Casimir inequalities for the spin-(½, ½, 1, ½) Heisenberg chain of linked three-pointed stars

Each cell n ∈ ℤ has spins aₙ, bₙ, cₙ and dₙ of lengths ½, ½, 1 and ½ (ħ = 1), and

H = Σₙ [aₙ·bₙ + bₙ·cₙ + bₙ·dₙ + 2 dₙ·aₙ₊₁].

Bound the ground-state energy per cell, e, in exact rationals by adding angular momenta.

Bounds and percentage ranges are rounded outwards (lower ends down, upper ends up). The gap and percentages come from the printed bounds.

Averaged over n, let x = ⟨aₙ·bₙ + bₙ·dₙ⟩/2, y = ⟨bₙ·cₙ⟩ and z = ⟨dₙ·aₙ₊₁⟩, so that e = 2x + y + 2z. A block here is two groups of spins, with one coupling inside each and one between them. The pairs in a group of total length A add up to [A(A + 1) − Σs(s + 1)]/2, and groups of lengths A ≥ B have a scalar product in [−B(A + 1), AB]. A block's lowest level, averaged over its images under the lattice's symmetries, is a linear inequality on the means, and a linear program combines these.

Single bonds give x ≥ −3/4, y ≥ −1 and z ≥ −3/4, so e ≥ −3/2 − 1 − 3/2 = −4.

Blocks of three spins:
- a₂·(d₁ + b₂) ≥ −½×(1 + 1), so x + z ≥ −1 (the last optimum had −3/2).
Then e = 2(x + z) + y ≥ −2 − 1 = −3. An optimal point is x = −1/4, y = −1, z = −3/4. Such blocks of four, five or six gain nothing in x, y and z alone.

All two-group blocks of up to six among seven consecutive spins (ordered a₁, b₁, c₁, d₁, a₂, …), with 16 unknowns, stay at −3.

From above, take products of blocks in which two groups at full length are coupled to their least total spin. The projection theorem gives the moments, and a bond between blocks has their product. Periods of 1 and 2 cells were searched.
- Single spins, repeated every two cells: point a₁, c₁, d₁, b₂ up and b₁, a₂, c₂, d₂ down. Then x = −1/4, y = −1/2 and z = −1/4, so e ≤ −3/2 = −1.5.
- Pairs, repeated every cell: couple c₁ with b₁ to total spin ½, pointing up, so that ⟨b₁·c₁⟩ = −1, ⟨cᶻ₁⟩ = 2/3 and ⟨bᶻ₁⟩ = −1/6; couple d₁ with a₂ to a singlet, so that ⟨d₁·a₂⟩ = −3/4. Then x = 0, y = −1 and z = −3/4, so e ≤ −5/2 = −2.5.
- Up to five spins: nothing lower was found.

Numerically, locally translation-invariant density matrices on 9 spins certify e ≥ −2.6525 (0.5 s for the best cluster tried), and a matrix-product state of bond dimension 32 certifies e ≤ −2.6490 (2 s). The gap between the rational bounds −3 and −5/2 is 0.500, about 19% of |e| ≈ 2.6490. By the numerical bounds, the rational lower bound's own error is 69 to 71% of that gap.

The matrix-product state has x = −0.159, y = −0.940 and z = −0.696 (uncertified). Its excess over −3 is the sum of each inequality's slack times its multiplier:

inequality | slack | multiplier | product
x + z ≥ −1 | 0.145 | 2 | 0.290
y ≥ −1 | 0.060 | 1 | 0.060

These products, from the rounded means, add up to 0.350.